Cluster expansion of a lattice gas on the Shastry–Sutherland lattice: how to share the energy among clusters

The infinite Shastry–Sutherland lattice has sites (1,−2), (−2,−1), (2,1), (−1,2), repeated with periods (6,0) and (0,6), with metric R² = x² + y². Each site has an occupation n = 0 or 1, and H = Σ V nᵢnⱼ + Σ W nᵢnⱼnₖ + Σ Y nᵢnⱼnₖnₗ − Σ μ nᵢ, counting each pair once, with couplings labelled by symmetry class. W₁ acts on every image of the triangle (2,1), (−1,2), (1,4) (1 per site). W₂ acts on every image of the right triangle (1,−2), (2,1), (−1,2) (2 per site). W₃ acts on every image of the triangle (4,−1), (2,1), (−1,2) (2 per site). Y acts on every image of the square (1,−2), (−2,−1), (2,1), (−1,2) (1/2 per site).

class | R² | example | pairs per site
1 | 8 | (4,−1) to (2,1) | 1/2
2 | 10 | (2,1) to (−1,2) | 2
4 | 32 | (1,−2) to (5,2) | 1/2

Bound the ground-state energy per site, E₀, for (V₁, V₂, V₄, W₁, W₂, W₃, Y, μ) = (6, −2, −2, −3, 1, 1, 2, 2), (3, 3, 1, −1, 1, 1, 1, 4) and (10, 3, 2, −3, 1, 1, 1, 14).

With spatial averages θ = ⟨n⟩, P = ⟨nᵢnⱼ⟩, T = ⟨nᵢnⱼnₖ⟩ and U = ⟨nᵢnⱼnₖnₗ⟩, the energy per site is E = (1/2)V₁P₁ + 2V₂P₂ + (1/2)V₄P₄ + W₁T₁ + 2W₂T₂ + 2W₃T₃ + (1/2)YU − μθ. If a cluster's energy ε averages to E over its symmetry images, then E₀ ≥ min ε. Equal shares divide each coefficient by the number of such terms in the cluster. Optimized shares, from a linear program, move weight between terms that are congruent under the lattice's symmetries. Consistent marginals also allow differences of congruent products that are not in H, which average to zero too. Every bound is checked exactly on all states. The clusters need not be nested, and a site's letter also stands for its value.

sites | cluster | terms in θ, P₁, P₂, P₄, T₁, T₂, T₃, U | states up to symmetry
7 | a (1,−2), b (−2,−1), c (2,1), d (−1,2), e (5,2), f (1,4), g (4,5) | 7, 1, 8, 1, 1, 8, 2, 2 | 72
9 | a (1,−2), b (−2,−1), c (4,−1), d (2,1), e (−1,2), f (5,2), g (1,4), k (−2,5), l (4,5) | 9, 2, 12, 2, 4, 8, 4, 2 | 288
12 | a (2,−5), b (5,−4), c (1,−2), d (7,−2), e (−2,−1), f (4,−1), g (2,1), k (8,1), l (−1,2), m (5,2), o (1,4), p (4,5) | 12, 3, 16, 3, 4, 16, 8, 4 | 1104

For (6, −2, −2, −3, 1, 1, 2, 2), take vacancies only where 4x + 3y ≡ 1, 5, 8, 10, 14, 16, 19, 23 mod 30 (20-site cell). Its moments (θ, P₁, P₂, P₄, T₁, T₂, T₃, U) are (3/5, 1/5, 2/5, 3/5, 1/5, 1/5, 1/10, 1/10), so E₀ ≤ −27/10. The table gives a lowest state of each cluster under equal shares, and its lower bounds. Gaps, in brackets, are relative to the ordering energy (a uniformly random configuration’s energy minus this one’s), −21/16 + 27/10 = 111/80. An entry “same” repeats the bound to its left.

sites | lowest state | equal | optimized | marginals
7 | 1110111 | −111/28 (91%) | −31/11 (8.5%) | same
9 | 111101011 | −73/18 (98%) | −11/4 (3.6%) | −27/10
12 | 101011110101 | −13/3 (118%) | −27/10 | same

So E₀ = −27/10. On 7 sites equal shares pick 1110111, which, averaged over the cluster's symmetries, gives ⟨d⟩ = 1/2 but ⟨b⟩ = 1, although these are congruent.

For (3, 3, 1, −1, 1, 1, 1, 4), take particles only where y ≡ 1, 5 mod 9 (12-site cell). Its moments are (1/3, 0, 0, 1/3, 0, 0, 0, 0), so E₀ ≤ −7/6. Gaps, in brackets, are relative to the ordering energy, 13/32 + 7/6 = 151/96. Consistent marginals gain nothing over optimized shares on these clusters.

sites | lowest state | equal | optimized
7 | 0100110 | −12/7 (35%) | −4/3 (11%)
9 | 011000011 | −16/9 (39%) | −7/6
12 | 010010110001 | −3/2 (21%) | −7/6

So E₀ = −7/6. On 7 sites equal shares pick 0100110, which gives ⟨c⟩ = 0 but ⟨b⟩ = 1/2.

For (10, 3, 2, −3, 1, 1, 1, 14), take particles only where x ≡ 1 mod 3 (4-site cell). Its moments are (1/2, 0, 1/4, 0, 0, 0, 0, 0), so E₀ ≤ −11/2. Gaps, in brackets, are relative to the ordering energy, −123/32 + 11/2 = 53/32. Consistent marginals gain nothing over optimized shares on these clusters.

sites | lowest state | equal | optimized
7 | 0101101 | −13/2 (60%) | −11/2
9 | 011011011 | −22/3 (111%) | −11/2
12 | 100110110011 | −25/4 (45%) | −11/2

So E₀ = −11/2.

The linear programs for the two largest clusters took 0.1 s on 9 sites and 0.5 s on 12 sites.